Magnetization steps of spins 1 on a Möbius ladder with 10 rungs

All 20 sites have spin s = 1. H = Σ J Sᵢ·Sⱼ over 30 bonds:
J = 1 on the path 1–2–…–20, 1–11, 1–20, 2–12, 3–13, 4–14, 5–15, 6–16, 7–17, 8–18, 9–19, 10–20
Bound the lowest energy E(S) of each total spin. With M the total Sᶻ, which M are provably the ground state's in H − hM?

Bounds on E(S) are rounded outwards (lower ones down, upper ones up), and the largest ε is rounded up. Gaps, steps and percentages come from the printed numbers.

The polarized state has E(20) = 30×1 = 30. A magnon Σ uᵢS⁻ᵢ lowers this by ε if εuᵢ = Σⱼ J sⱼ(uᵢ − uⱼ). Here Σⱼ J sⱼ is 3 on every site, which leads to ε(ε − 4)³(ε² − 3ε + 1)²(ε² − 5ε + 5)²(ε⁴ − 16ε³ + 91ε² − 216ε + 181)² = 0. The largest ε is the top root of ε⁴ − 16ε³ + 91ε² − 216ε + 181, just under 5.9022 (2-fold). With each spin split into 2s spins 1/2, magnons are bosons whose hard cores and SᶻSᶻ repulsion (J > 0) only raise the energy, so E(20 − k) ≥ 30 − 5.9022k, and ε is the saturation field.

For S = 10, split H − 3M into solvable pieces and their symmetry images, whose minima add up to a lower bound. S(A) sums the spins on the sites A, and a ⊗ b → c gives the sizes of two spins and of their sum. M′ is a piece's own M:
  0.5 S₁·S₂ − 0.5M′ is least at 1 ⊗ 1 → 0: 0.5×(−2) − 0.5×0 = −1 [20 images]
  0.5 S(1,10)·S(11,20) − M′ is least at 2 ⊗ 2 → 1: 0.5×(−5) − 1×1 = −3.5 [10 images]
Bonds in several pieces get their full J: 2×0.5 = 1 on 1–2, 1–11 (and bonds equivalent by symmetry). The pieces' fields total 2×1 + 2×0.5 = 3 on every site. The sum is −20×1 − 10×3.5 = −55, so at M = S, E(S) ≥ −55 + 3S.

A moment bound minimizes ⟨H⟩ requiring only ⟨O†O⟩ ≥ 0 for spin polynomials O of a given degree (at degree 3, scalars and vectors on connected sites), and that S² acts as S(S+1) in the moments used. From degree 2 it also uses two facts about a sector's lowest state: ⟨[H, Sᵢ·Sⱼ×Sₖ]⟩ = 0, and ⟨[O, [H, O]]⟩ ≥ 0 for O = Σ c Sᵢ·Sⱼ. At S = 10 the sizes are 10 (<0.1 s), 540 (2 s) and 1390 (6 s) moments. Certified bounds on E(S), with the pieces retuned for each S:
S | multiplets | magnons ≥ | pieces ≥ | degree 1 ≥ | degree 2 ≥ | degree 3 ≥ | trial ≤
19 | 19 | 24.097 | 24.000 | −1.973 | 23.699 | 24.065 | 24.098
18 | 190 | 18.195 | 18.000 | −7.580 | 17.701 | 18.164 | 18.348
17 | 1310 | 12.293 | 12.000 | −12.892 | 12.006 | 12.500 | 12.829
16 | 6935 | 6.391 | 6.000 | −17.908 | 6.612 | 7.151 | 7.572
15 | 29,849 | 0.489 | 0.000 | −22.630 | 1.518 | 2.092 | 2.586
14 | 108,186 | −5.414 | −5.000 | −27.057 | −3.275 | −2.681 | −2.122
13 | 338,010 | −11.316 | −10.000 | −31.188 | −7.765 | −7.166 | −6.550
12 | 925,395 | −17.218 | −15.000 | −35.025 | −11.953 | −11.360 | −10.693
11 | 2,246,465 | −23.120 | −20.000 | −38.566 | −15.836 | −15.260 | −14.548
10 | 4,877,300 | −29.022 | −25.000 | −41.812 | −19.414 | −18.864 | −18.119
9 | 9,528,500 | −34.925 | −28.000 | −44.763 | −22.685 | −22.170 | −21.380
8 | 1.7×10⁷ | −40.827 | −31.000 | −47.419 | −25.648 | −25.174 | −24.353
7 | 2.7×10⁷ | −46.729 | −34.000 | −49.780 | −28.298 | −27.869 | −27.024
6 | 3.9×10⁷ | −52.631 | −37.000 | −51.846 | −30.634 | −30.249 | −29.394
5 | 5.1×10⁷ | −58.533 | −40.000 | −53.616 | −32.649 | −32.306 | −31.459
4 | 5.9×10⁷ | −64.436 | −40.000 | −55.092 | −34.337 | −34.030 | −33.217
3 | 6.1×10⁷ | −70.338 | −40.000 | −56.272 | −35.687 | −35.406 | −34.667
2 | 5.4×10⁷ | −76.240 | −40.000 | −57.157 | −36.694 | −36.422 | −35.812
1 | 3.7×10⁷ | −82.142 | −40.000 | −57.748 | −37.352 | −37.073 | −36.649
0 | 1.3×10⁷ | −88.044 | −40.000 | −58.043 | −37.669 | −37.373 | −37.227

Relative to the spectrum's width, about 30 + 37.227 = 67.227, the worst gaps to the trial energies are 76% for magnons (at S = 0), 13% for pieces (at S = 5), 39% for degree 1 (at S = 19), 1.9% for degree 2 (at S = 9) and 1.3% for degree 3 (at S = 6).

M = S is lowest wherever its trial energy − hS is below the lower bound − hS′ of every other spin S′. That proves these steps below saturation:
  M = 0 between h = 0 and −37.073 + 37.227 = 0.154
This, at M = 0, spans 2.6% of the saturation field. The table leaves M = 1, 2, 3, 4, 5, 6, 7, 8, 9, 10, 11, 12, 13, 14, 15, 16, 17, 18 and 19 undecided.